A particle in a wavy disc with the harmonics 1, 3 and 6

A hard wall follows (0.8ρ cos t, ρ sin t), with ρ = 1 + 0.2 cos t + 0.1 cos 3t + 0.02 cos 6t. Bound the lowest eigenvalue λ of the continuum −∇² inside.

Bounds, including those on the sums u and v, are rounded outwards (lower ones down, upper ones up). Percentages come from the printed bounds.

The area is 0.82016π, so Faber–Krahn gives λ ≥ 7.051. In polar coordinates, these two sums solve −∇²ψ = k²ψ exactly, for k = 2.7 and 2.74:

u = J₀(2.7r) + 0.61 J₁(2.7r) cos θ − 0.36 J₂(2.7r) cos 2θ + 0.58 J₃(2.7r) cos 3θ − 0.33 J₄(2.7r) cos 4θ + 0.53 J₅(2.7r) cos 5θ + 0.75 J₆(2.7r) cos 6θ
v = J₀(2.74r) + 0.62 J₁(2.74r) cos θ − 0.35 J₂(2.74r) cos 2θ + 0.57 J₃(2.74r) cos 3θ − 0.36 J₄(2.74r) cos 4θ + 0.61 J₅(2.74r) cos 5θ + 0.45 J₆(2.74r) cos 6θ

Along the part of the wall that symmetry doesn't repeat, with each term rounded to three decimals and left out if that gives zero:

t | r, θ | u on the wall | v on the wall
0° | 1.056, 0.0° | −0.206 + 0.239 − 0.173 + 0.164 − 0.037 + 0.018 + 0.007 = 0.012 | −0.222 + 0.234 − 0.169 + 0.165 − 0.043 + 0.023 + 0.004 = −0.008
15° | 1.030, 18.5° | −0.177 + 0.241 − 0.137 + 0.088 − 0.009 − 0.001 − 0.002 = 0.003 | −0.194 + 0.237 − 0.134 + 0.089 − 0.011 − 0.001 − 0.001 = −0.015
30° | 0.985, 35.8° | −0.125 + 0.224 − 0.053 − 0.043 + 0.024 − 0.014 − 0.004 = 0.009 | −0.142 + 0.222 − 0.052 − 0.043 + 0.027 − 0.017 − 0.002 = −0.007
45° | 0.970, 51.3° | −0.105 + 0.178 + 0.036 − 0.124 + 0.026 − 0.003 + 0.003 = 0.011 | −0.123 + 0.176 + 0.036 − 0.126 + 0.029 − 0.004 + 0.002 = −0.010
60° | 0.973, 65.2° | −0.109 + 0.118 + 0.108 − 0.134 + 0.005 + 0.011 + 0.004 = 0.003 | −0.127 + 0.117 + 0.106 − 0.136 + 0.005 + 0.013 + 0.002 = −0.020
75° | 0.969, 77.9° | −0.105 + 0.060 + 0.151 − 0.082 − 0.019 + 0.011 − 0.001 = 0.015 | −0.122 + 0.059 + 0.148 − 0.083 − 0.022 + 0.014 − 0.001 = −0.007
90° | 0.980, 90.0° | −0.118 + 0.167 − 0.029 − 0.004 = 0.016 | −0.136 + 0.164 − 0.034 − 0.003 = −0.009
105° | 1.007, 102.1° | −0.150 − 0.056 + 0.155 + 0.088 − 0.021 − 0.013 − 0.002 = 0.001 | −0.168 − 0.055 + 0.152 + 0.089 − 0.024 − 0.016 − 0.001 = −0.023
120° | 0.973, 114.8° | −0.109 − 0.118 + 0.108 + 0.134 + 0.005 − 0.011 + 0.004 = 0.013 | −0.127 − 0.117 + 0.106 + 0.136 + 0.005 − 0.013 + 0.002 = −0.008
135° | 0.842, 128.7° | 0.071 − 0.208 + 0.032 + 0.091 + 0.016 + 0.002 + 0.001 = 0.005 | 0.052 − 0.209 + 0.032 + 0.093 + 0.018 + 0.002 + 0.001 = −0.011
150° | 0.689, 144.2° | 0.304 − 0.288 − 0.036 + 0.019 + 0.007 + 0.003 = 0.009 | 0.288 − 0.292 − 0.036 + 0.019 + 0.008 + 0.003 = −0.010
165° | 0.600, 161.5° | 0.444 − 0.331 − 0.075 − 0.025 − 0.001 = 0.012 | 0.430 − 0.337 − 0.075 − 0.025 − 0.002 = −0.009
180° | 0.576, 180.0° | 0.481 − 0.345 − 0.088 − 0.039 − 0.004 − 0.001 = 0.004 | 0.468 − 0.352 − 0.088 − 0.040 − 0.005 − 0.001 = −0.018

A fine grid with a bound on the second derivative proves u ≥ 0.0010 and v ≤ −0.0030 on the whole wall. As v(0) = 1, a nodal domain of v lies inside, so λ ≤ 2.74² = 7.5076. If u were negative somewhere inside, that nodal domain would have the level 2.7², and so by Faber–Krahn an area of at least 0.7933π. For r ≤ 0.2, |Jₘ(x)| ≤ (x/2)ᵐ/m! gives u ≥ J₀(0.54) − 0.180 > 0. The remaining area 0.78016π is too small. So u is positive, and by Barta λ ≥ 2.7² = 7.29. Linear programs for the coefficients, which must leave a margin for the gaps in the grid, give:

highest order | lower | upper | gap/upper | time
0 | 5.1 | 17.5 | 71% | 0.2 s
1 | 5.58 | 8.58 | 35% | 0.5 s
2 | 5.94 | 8.33 | 29% | 0.4 s
4 | 7.20 | 7.52 | 4.3% | 0.6 s
7 | 7.31 | 7.45 | 1.9% | 0.8 s
11 | 7.366 | 7.398 | 0.43% | 1.1 s
17 | 7.375 | 7.390 | 0.20% | 1.6 s

The best lower bound, 7.375, beats Faber–Krahn by 4.6%.